Weighted cluster bounds for the attractive Hubbard model on the chain at n = 1/4

Spin-½ electrons move on an infinite one-dimensional lattice. The bonds are j–(j+1). Each site has two bonds.

  H = −Σ_bonds t T_ij + Σ_sites U d_i,

with T_ij = Σ_σ (c†_iσ c_jσ + h.c.), n_i = n_i↑ + n_i↓ and d_i = n_i↑ n_i↓. Here t = 1 and U = −1. There are n = 1/4 electrons per site, and e is the ground-state energy per site. How well do clusters of 2 to 8 sites, and stars, bound e from below?

Bounds are rounded outwards (lower ones down, upper ones up), and levels are rounded down unless marked “about”; a tiny safety margin can shift even round values. Unless stated otherwise, gaps and percentages come from the printed numbers.

Single bonds. Sharing each site's terms equally among its bonds writes H as a sum of two-site operators h.
  1 per cell: h = −T_12 − 0.5(d_1 + d_2). Its covalent and even ionic singlets form [[0, −2], [−2, −0.5]]. With N = 0 to 4 electrons the lowest levels are 0, −1, −0.25 − 0.25√65 ≥ −2.2656, −1.5 and −1.
A bond holds N = 1/2 on average, and the cheapest mixture has N = 0 and 2, with weights 3/4 and 1/4, so e ≥ 3/4 × (0) + 1/4 × (−2.2656) = −0.5664.

Stars. Give each site its own terms, with μ = −1.8, and half of each of its bonds. Its neighbours then enter through a single orbital 2, with hopping ½√(Σt²).
  Σt² = 2 × 1², so h = −√0.5 T_12 − d_1 + 1.8 n_1, with lowest levels 0, 0.9 − 0.1√131 ≥ −0.2446, −0.5045, 2.2 − 0.1√66 ≥ 1.3875 and 2.6 for N = 0 to 4.
So e ≥ −0.5045 − 1.8 × 0.25 = −0.9545.

Upper bounds come from trial states. Uncorrelated sites, filled at random so as to minimize just the on-site terms, have energy −0.125. A BCS state (on-site pair amplitudes up to 0.10) gives e ≤ −0.5049. Matrix-product states of bond dimension 16 and 40 give e ≤ −0.5097 and −0.5101. A gap is the distance from a lower bound to −0.5101, relative to the energy −0.125 + 0.5101 = 0.3851 gained over the uncorrelated sites.

Anderson's clusters. Averaging a ground state over the lattice's symmetries keeps its energy and gives equivalent terms equal means. So if a cluster operator h has the same total coefficient, for each type of term, as one cell of H − μ Σ n_i, then e − 0.25μ = ⟨h⟩, which is at least the lowest level λ of h over all sectors of particle number and Sᶻ. Each bound has its own best μ, and a cluster's means refer to a mixture of the lowest states of h with the right density. The table gives the lower bound on e when each total is shared equally, and when the shares are optimized.
row | sites | bonds | largest sector | equal weights | optimized | gap | seconds
(a) | 0 1 2 | 2 | 9 | −0.5822 | −0.5466 | 9.5% | <0.1
(b) | 0 1 2 3 | 3 | 36 | −0.5825 | −0.5367 | 6.9% | <0.1
(c) | 0 1 2 3 4 | 4 | 100 | −0.5786 | −0.5308 | 5.4% | <0.1
(d) | 0 1 2 3 4 5 | 5 | 400 | −0.5738 | −0.5269 | 4.4% | 0.2
(e) | 0 1 2 3 4 5 6 | 6 | 1225 | −0.5692 | −0.5242 | 3.7% | 0.6
(f) | 0 1 2 3 4 5 6 7 | 7 | 4900 | −0.5649 | −0.5223 | 3.2% | 6
With equal weights (b) loses to some smaller cluster. Optimized, (a) with 3 sites beats every equal-weight row.

Number the sites as listed, from 1. Row (a) has bonds 12 23. Its optimized weights, at μ = −2.19, round to
  h = −(T_12 + T_23)/2 − 0.31(d_1 + d_3)/2 − 0.69 d_2 + (n_1 + n_3)/2 + 1.19 n_2.
With 0, 1, 2, … electrons the lowest levels are about 0.000, 0.06, 0.003, 0.45, 0.82, 2.25, 3.38. The proved minimum gives e ≥ −0.0001 − 2.19 × 0.25 = −0.5476. A separate certificate, not shown, has less rounded coefficients, and its own minimum over all particle numbers gives −0.5466.

Row (c) has bonds 12 23 34 45. Its optimized weights, at μ = −2.12, round to
  h = −0.28(T_12 + T_45)/2 − 0.72(T_23 + T_34)/2 − 0.04(d_1 + d_5)/2 − 0.54(d_2 + d_4)/2 − 0.42 d_3 + 0.24(n_1 + n_5)/2 + 1.08(n_2 + n_4)/2 + 0.8 n_3.
The levels are about 0.000, 0.018, −0.001, 0.07, 0.13, 0.32, 0.48, 0.98, 1.37, 2.39, 3.24. The proved minimum gives e ≥ −0.0013 − 2.12 × 0.25 = −0.5313. A separate certificate with less rounded coefficients gives −0.5308.

Row (d) has bonds 12 23 34 45 56. Its optimized weights, at μ = −2.11, round to
  h = −0.17(T_12 + T_56)/2 − 0.5(T_23 + T_45)/2 − 0.33 T_34 − 0.01(d_1 + d_6)/2 − 0.33(d_2 + d_5)/2 − 0.66(d_3 + d_4)/2 + 0.14(n_1 + n_6)/2 + 0.71(n_2 + n_5)/2 + 1.26(n_3 + n_4)/2.
The levels are about 0.000, 0.012, 0.001, 0.037, 0.07, 0.17, 0.25, 0.49, 0.69, 1.18, 1.59, 2.48, 3.22. The proved minimum gives e ≥ −0.0001 − 2.11 × 0.25 = −0.5276. A separate certificate with less rounded coefficients gives −0.5269.

Row (e) has bonds 12 23 34 45 56 67. In its certificate, at μ = −2.1, h is the sum over rows of the coefficient times the average of the operators.
operators | equal share | mean at equal shares (uncertified) | optimized coefficient, rounded
T_ij, total −1:
  T_12, T_67 | 1/3 | 0.20 | −0.11
  T_23, T_56 | 1/3 | 0.55 | −0.35
  T_34, T_45 | 1/3 | 0.85 | −0.54
d_i, total −1:
  d_1, d_7 | 2/7 | 0.002 | 0
  d_2, d_6 | 2/7 | 0.02 | −0.21
  d_3, d_5 | 2/7 | 0.06 | −0.49
  d_4 | 1/7 | 0.09 | −0.3
n_i, total 2.1:
  n_1, n_7 | 2/7 | 0.05 | 0.09
  n_2, n_6 | 2/7 | 0.20 | 0.48
  n_3, n_5 | 2/7 | 0.39 | 0.95
  n_4 | 1/7 | 0.48 | 0.58
The levels are about 0.000, 0.009, 0.001, 0.023, 0.043, 0.10, 0.14, 0.28, 0.39, 0.66, 0.88, 1.35, 1.75, 2.53, 3.20. The proved minimum gives e ≥ −0.0001 − 2.1 × 0.25 = −0.5251. A separate certificate with less rounded coefficients gives −0.5242. Equal weights let ⟨T_34⟩ exceed ⟨T_12⟩ by 0.65, and the optimum brings both to about 0.49.

Reweighting (e) gains 0.0450, or 76% of its gap at equal weights. By the unrounded bounds of separate runs, reweighting only n_i gives 90% of that gain, only T_ij gives 74% and only d_i gives 46%. Reweighting all but n_i gives 83%, all but T_ij gives 96% and all but d_i gives 90%.

The gap 0.0141 of (e) splits among the terms of H by the difference of their uncertified means:
term | coefficient per site | mean in the bound | in the best trial state | part of the gap
T_ij | −1 | 0.4924 | 0.4773 | 0.0151
d_i | −1 | 0.0318 | 0.0328 | −0.0010

Result: −0.5223 ≤ e ≤ −0.5101, a gap of 3.2%. The lower bound comes from row (f), by a separate certificate that is not shown. The best mean-field energy found, −0.5049, is too high by 0.0052 to 0.0174.